Temple and Schur bounds for Fe₃ as a sulfide-bridged linear trimer

Sites 1, 3 are Fe³⁺ (s = 5/2); site 2 is Fe²⁺ (s = 2). H = Σ J Sᵢ·Sⱼ over 3 bonds (model values, cm⁻¹):
J = 300 on 1–3
J = 100 on 2–3
J = 70 on 1–2
Bound E(S), the lowest energy of total spin S, and find the ground state's spin.

Bounds are rounded outwards (lower ones down, upper ones up), and the terms of Schur's sum are rounded up. Errors and differences come from the printed numbers.

With S(…) summing spins, H is H₀ = 300 S₁·S₃ + 70 S(1,3)·S₂ plus V = 30 S₂·S₃. If S(1,3) has spin a, H₀ has Kambe's levels ε = 115 a(a+1) + 35 S(S+1) − 2835. Also 30 S₂·S₃ ≥ −30×2×(5/2 + 1) = −210.

By Weyl, a sector's nth level is at least its nth ε − 210; ρ is this bound for n = 2. Its first Kambe state has ⟨H⟩ = η ≥ E, where each bond of V adds J × projection factors × the dot product of the groups it joins. V's squared elements w to other states follow from 6j symbols, and only nonzero ones are listed. Temple gives E ≥ η − Σw/(ρ − η) if η < ρ. The Schur complement gives E ≥ L if L < ρ and Σ w/(ε − 210 − L) ≤ η − L.

S = 2, 5 multiplets: a = 0 at ε = −2625, 1 at −2395, 2 at −1935, 3 at −1245, …
  η = −2625 + 0 = −2625, and ρ = −2605.
  To a = 1 at −2395: w = 30²×35/2 = 15750
  Temple: E ≥ −2625 − 15750/20 ≥ −3412.5, worse than Weyl's −2835.
  Schur: L = −2740.9 works, as 15750/135.9 ≤ 115.9 ≤ 115.9.

S = 1, 3 multiplets: a = 1 at ε = −2535, 2 at −2075, 3 at −1385.
  η = −2535 + 30×(1/2)×(−3) = −2580, and ρ = −2285.
  To a = 2 at −2075: w = 30²×24/5 = 4320
  Temple: E ≥ −2580 − 4320/295 ≥ −2594.7.
  Schur: L = −2594 works, as 4320/309 ≤ 13.99 ≤ 14.

Diagonalization certifies −2685.353 ≤ E(2) ≤ −2685.352. Errors from that upper end, relative to η − E ≈ −2625 + 2685.352 = 60.352, with Schur and Ritz keeping the lowest Kambe states exactly:
  Weyl: ≥ −2835 (248%)
  Temple: ≥ −3412.5 (1205%)
  1 state: ≥ −2740.9 (92%), ≤ −2625 (100%)
  2 states: ≥ −2686.16 (1.3%), ≤ −2682.7 (4.4%)
  3 states: ≥ −2685.355 (<0.01%), ≤ −2685.334 (0.030%)
Second-order perturbation theory, −2625 − 15750/230 ≈ −2693.5, is too low by 14% of η − E.

For other spins Weyl gives E(3) ≥ −2395 from a = 1, E(0) ≥ −2355 from a = 2, E(4) ≥ −1655 from a = 2, and no less for the rest. So S = 2 is lowest, by between −2594 + 2685.352 = 91.352 and −2580 + 2685.353 = 105.353 cm⁻¹.